Frustrating spins 5/2 on an edge-capped square

All 5 sites have spin s = 5/2. H = Σ J Sᵢ·Sⱼ over 6 bonds:
J = 3 on 1–5, 2–5
J = 2 on 1–4, 2–3
J = x on 1–2, 3–4
As x rises from 0, bound the first point x* at which the ground state's total spin changes.

Bounds are rounded outwards (lower ones down, upper ones up), and the intercepts and slopes of the states' lines are rounded up. Percentages come from the printed bounds.

Write H = A + xB. For x ≤ 0, Lieb–Mattis applies to the sublattices {1,2} and {3,4,5}, of spins 2×5/2 = 5 and 3×5/2 = 15/2, so S = 5/2. Let E be the lowest energy with S = 5/2, and F that of the other 12 sectors. Certified diagonalization (<0.1 s) gives, at x = 0:
S | multiplets | energy ≥ | slope ⟨B⟩ ≤
1/2 | 45 | −66.777 | 1.192
3/2 | 84 | −70.090 | 5.682
5/2 | 111 | −73.302 | 11.450
7/2 | 120 | −68.282 | 11.677
9/2 | 115 | −61.827 | 11.885
11/2 | 100 | −53.887 | 12.073
The 7 sectors left out have energy ≥ −44.364.

Split B into solvable pieces:
  S₁·S₂ ≥ −(5/2)×(5/2 + 1) = −8.75
  S₃·S₄ ≥ −(5/2)×(5/2 + 1) = −8.75
So B ≥ −8.75 − 8.75 = −17.5. By Weyl, F ≥ −70.09 − 17.5x while E's state at x = 0 gives E ≤ −73.301 + 11.45x, so x* ≥ 3.211/28.95 ≥ 0.110.

E and F are concave, so they lie above their chords and below their states' lines ⟨A⟩ + x⟨B⟩. The spin holds while one of E's lines is under F's chords, and has changed once one of F's lines is under E's chords. A coarse scan first finds the spin changed at x = 1, so start there.
x = 1: E ≥ −63.887 with line −68.136 + 4.25x, and F ≥ −67.422 (S = 1/2) with line −64.089 − 3.332x.
  −73.301 + 11.45x minus F's chord is −3.211 at 0 and 5.571 at 1, so x* ≥ 1×3.211/8.782 ≥ 0.36.
  −64.089 − 3.332x minus E's chord is 9.213 at 0 and −3.534 at 1, so x* ≤ 1×9.213/12.747 ≤ 0.73.
x = 0.5: E ≥ −67.842 with line −72.901 + 10.12x, and F ≥ −67.612 (S = 3/2) with line −69.594 + 3.966x.
  [0, 0.5] is safe: at worst, at 0.5, −67.841 < −67.612.
  −72.901 + 10.12x minus F's chord is −0.229 at 0.5 and 4.641 at 1, so x* ≥ 0.5 + 0.5×0.229/4.87 ≥ 0.523.
  −69.594 + 3.966x minus E's chord is 0.231 at 0.5 and −1.741 at 1, so x* ≤ 0.5 + 0.5×0.231/1.972 ≤ 0.559.
x = 0.58: E ≥ −67.049 with line −72.663 + 9.683x, and F ≥ −67.313 (S = 3/2) with line −69.344 + 3.504x.
  −72.901 + 10.12x minus F's chord is −0.229 at 0.5 and 0.2816 at 0.58, so x* ≥ 0.5 + 0.08×0.229/0.5106 ≥ 0.5358.
  −69.594 + 3.966x minus E's chord is 0.231 at 0.5 and −0.24472 at 0.58, so x* ≤ 0.5 + 0.08×0.231/0.47572 ≤ 0.5389.
x = 0.537: E ≥ −67.4701 with line −72.8029 + 9.9309x, and F ≥ −67.4687 (S = 3/2) with line −69.488 + 3.7606x.
  [0.5, 0.537] is safe: at worst, at 0.537, −67.470 < −67.469.
  −72.8029 + 9.9309x minus F's chord is −0.0013067 at 0.537 and 0.270022 at 0.58, so x* ≥ 0.537 + 0.043×0.0013067/0.2713287 ≥ 0.5372.
  −69.488 + 3.7606x minus E's chord is 0.0015422 at 0.537 and −0.257852 at 0.58, so x* ≤ 0.537 + 0.043×0.0015422/0.2593942 ≤ 0.5373.

So 0.5372 ≤ x* ≤ 0.5373. The width is 0.019% of the lower end, and Weyl's bound reached 20% of that end. To first order in x, S = 3/2 would cross at (−70.09 + 73.302)/(11.45 − 5.682) ≈ 0.557. Classical spins start to cant near 0.500. Further diagonalization finds a ground state with S = 3/2 at x = 0.539; S = 1/2 at x = 1, 2, 3 and 4; S = 3/2 at x = 6; S = 5/2 at x = 10 and 20.